Proving the ground-state spin of a six-site cluster with seven bonds as a site energy varies

The six sites have one orbital each, and the seven bonds are 1–2–3–4–5, 1–5, 2–5 and 2–6. The Hamiltonian is H = −t Σ hᵢⱼ + U Σ nᵢ↑nᵢ↓ + V Σ (nᵢ − 1)(nⱼ − 1), where hᵢⱼ = Σσ (c†ᵢσ cⱼσ + h.c.) hops along a bond. Here t = 1, U = 12 and V = 2 on the bonds, so energies are in units of t.

Let H(λ) be this Hamiltonian with the energy of site 2 raised by λ. E(S) is the finite model's lowest energy with six electrons and total spin S. Which spin is lowest at each point of 3 ≤ λ ≤ 6?

Lower bounds are rounded down, intervals where the spin is proved are rounded inwards, and those that contain a crossing outwards. Percentages come from the printed intervals.

Values on a grid prove nothing in between, but each E is a minimum of functions linear in λ, and so is concave. It therefore lies above the chord through any two lower bounds, between their points, and below the straight line ⟨H(λ)⟩ of any one trial state, whose slope is that state's occupation of the shifted sites. The lower bounds below come from verified Cholesky factorizations (the numbers of multiplets are 175 for S = 0 and 189 for S = 1; 0.2 s in all), and the lines from the lowest state at each point, rounded upwards.

λ | E(0) ≥ | line above E(0) | E(1) ≥ | line above E(1) | other spins ≥
3 | 1.3397 | −1.5556 + 0.9652λ | 1.4041 | −1.4298 + 0.9447λ | 1.8780
5 | 3.2276 | −1.3614 + 0.9179λ | 3.2378 | −1.1761 + 0.8829λ | 3.6898
5.4 | 3.5920 | −1.2875 + 0.9037λ | 3.5874 | −1.083 + 0.8649λ | 4.0329
6 | 4.1266 | −1.1364 + 0.8772λ | 4.0971 | −0.9005 + 0.833λ | 4.5311

The lines above E(0) from λ = 3 and 5 meet at λ ≈ 4.1057, at a height of 2.4072. The nearest rival chord, under E(1), is at 2.4179 there and clears both ends too, so S = 0 on that whole interval. Between λ = 5 and 5.4, the chord under E(1) minus the line −1.3614 + 0.9179λ above E(0) goes from 0.0097 to −0.00786, which gives S = 0 from 5 up to 5.220. Between λ = 5.4 and 5, the chord under E(0) minus the line −1.083 + 0.8649λ above E(1) goes from 0.00454 to −0.0139, which gives S = 1 from 5.4 down to 5.302. The points were chosen one at a time, each near the middle of a long stretch that was still open. Using every interval's chords and the lines from its two ends, they decide this much:

point added | proved | share of the range left open
3 and 6 | S = 0 on (3, 3.94); S = 1 on (5.7, 6) | 59%
5 | S = 0 on (3, 5.16); S = 1 on (5.56, 6) | 13%
5.4 | S = 0 on (3, 5.228); S = 1 on (5.302, 6) | 2.5%

The singlet and the triplet cross somewhere in 5.228 ≤ λ ≤ 5.302. At λ = 5.4 their lines' slopes are 0.9037 and 0.8649, so raising λ favours the triplet.